Nucleation of superconductivity at a surface in a reversing magnetic field

The linearized Ginzburg–Landau operator H = −∂²/∂x² + (−i∂/∂y − A(x))² acts in the continuum half-plane, with ∂ψ/∂x = 0 at x = 0. The field B = A′ is −0.5 for 0 < x < 1, 2 for 1 < x < 2 and 1 for x > 2, and A(0) = 0. Enclose E, the bottom of the spectrum.

Bounds are rounded outwards (lower ones down, upper ones up), and the least values of G and the parabolas' minima are rounded down. Gaps come from the printed numbers.

Here A = −½x, 2x − 2.5 and x − 0.5 in turn. For ψ = e^(iky)f(x), the potential for f is (A − k)², with lowest level E(k).

From above, take f = 55 − 12x − 4x² on 0 < x < 2.5, and 0 elsewhere.
x | ∫f² | ∫f′² | ∫Af² | ∫A²f²
0 to 1 | 34403/15 | 784/3 | −30611/60 | 66929/420
1 to 2 | 12203/15 | 1744/3 | 5627/30 | 110569/420
2 to 2.5 | 1163/30 | 1352/3 | 7571/120 | 86563/840
The best k is ⟨A⟩ ≈ −0.0825, with energy 0.4111 + 0.1671 − 0.0068, so E ≤ 0.572.

At k = −0.1, for any continuous F, expanding ∫(f′ + Ff)² ≥ 0 bounds E(k) by the least of G = F′ − F² + (A + 0.1)².
x | F | G | least
0 to 0.25 | 0.44x | 0.45 − 0.1x + 0.0564x² | 0.428
0.25 to 0.5 | −0.01 + 0.48x | 0.4899 − 0.0904x + 0.0196x² | 0.449
0.5 to 0.75 | −0.01 + 0.48x | 0.4899 − 0.0904x + 0.0196x² | 0.433
0.75 to 1 | −0.04 + 0.52x | 0.5284 − 0.0584x − 0.0204x² | 0.449
1 to 1.25 | −0.44 + 0.92x | 6.4864 − 8.7904x + 3.1536x² | 0.425
1.25 to 1.5 | −0.59 + 1.04x | 6.4519 − 8.3728x + 2.9184x² | 0.446
1.5 to 1.75 | −0.59 + 1.04x | 6.4519 − 8.3728x + 2.9184x² | 0.459
1.75 to 2 | −0.1 + 0.76x | 6.51 − 9.448x + 3.4224x² | 0.457
above 2 | −0.58 + x | 0.8236 + 0.36x | 1.543
The boundary term has the right sign, as F(0) = 0 ≥ 0, so E(−0.1) ≥ 0.425, against an uncertified estimate of 0.504.

Outside −3 ≤ k ≤ 4, |A − k| ≥ 2.5 for 0 ≤ x ≤ 2. Any zero of A − k then has 2.5 magnetic lengths of uniform field on each side. Cut out with Neumann ends, that oscillator starts above 0.98|B|, and the potential is higher everywhere else, so E(k) ≥ 0.98. In between, E(k) − k² is a minimum of functions linear in k, so it's concave and lies above its chords. Fine step potentials bound E(k) at each node:
k | E(k) ≥ | parabola below E back to the last node (rounded) | its minimum
−3 | 8.489 | – | –
−0.6 | 0.729 | k² + 0.3667k + 0.5890 | 0.729 at −0.6
−0.1 | 0.503 | k² + 0.2480k + 0.5178 | 0.502 at −0.12
0 | 0.512 | k² + 0.1900k + 0.5120 | 0.502 at −0.10
0.2 | 0.578 | k² + 0.1300k + 0.5120 | 0.512 at 0
1 | 1.220 | k² − 0.3975k + 0.6175 | 0.578 at 0.2
2.5 | 1.056 | k² − 3.6093k + 3.8293 | 0.572 at 1.80
3.3 | 1.004 | k² − 5.8650k + 9.4685 | 0.868 at 2.93
4 | 1.000 | k² − 7.3057k + 14.2229 | 0.879 at 3.65
The weakest stretch, −0.6 to −0.1, gives E ≥ 0.502.

Finite elements at k = −0.099 give E ≤ 0.503997. Adding nodes where the bound is weakest, with each E(k) bounded to five places:
nodes | weakest k | lower | gap/max abs(B) | seconds
2 | 1.03 | −7.8 | 4.2 | 0.5
4 | −0.09 | 0.02 | 0.24 | 0.8
7 | 0.15 | 0.490 | 0.0070 | 1
11 | −0.11 | 0.503932 | 3.3e-5 | 2
With 11 nodes, the parabolas stay above the unrounded upper bound outside [−0.2, −0.08], so any minimizing k lies there.

At k = −0.099, ⟨x⟩ ≈ 0.70, ⟨(A − k)²⟩ ≈ 0.158 and E″ ≈ 1.7, and the regions hold 0.73756, 0.24827 and 0.01417 of the state (uncertified). The band dips at least 0.496 below the bulk Landau level 1.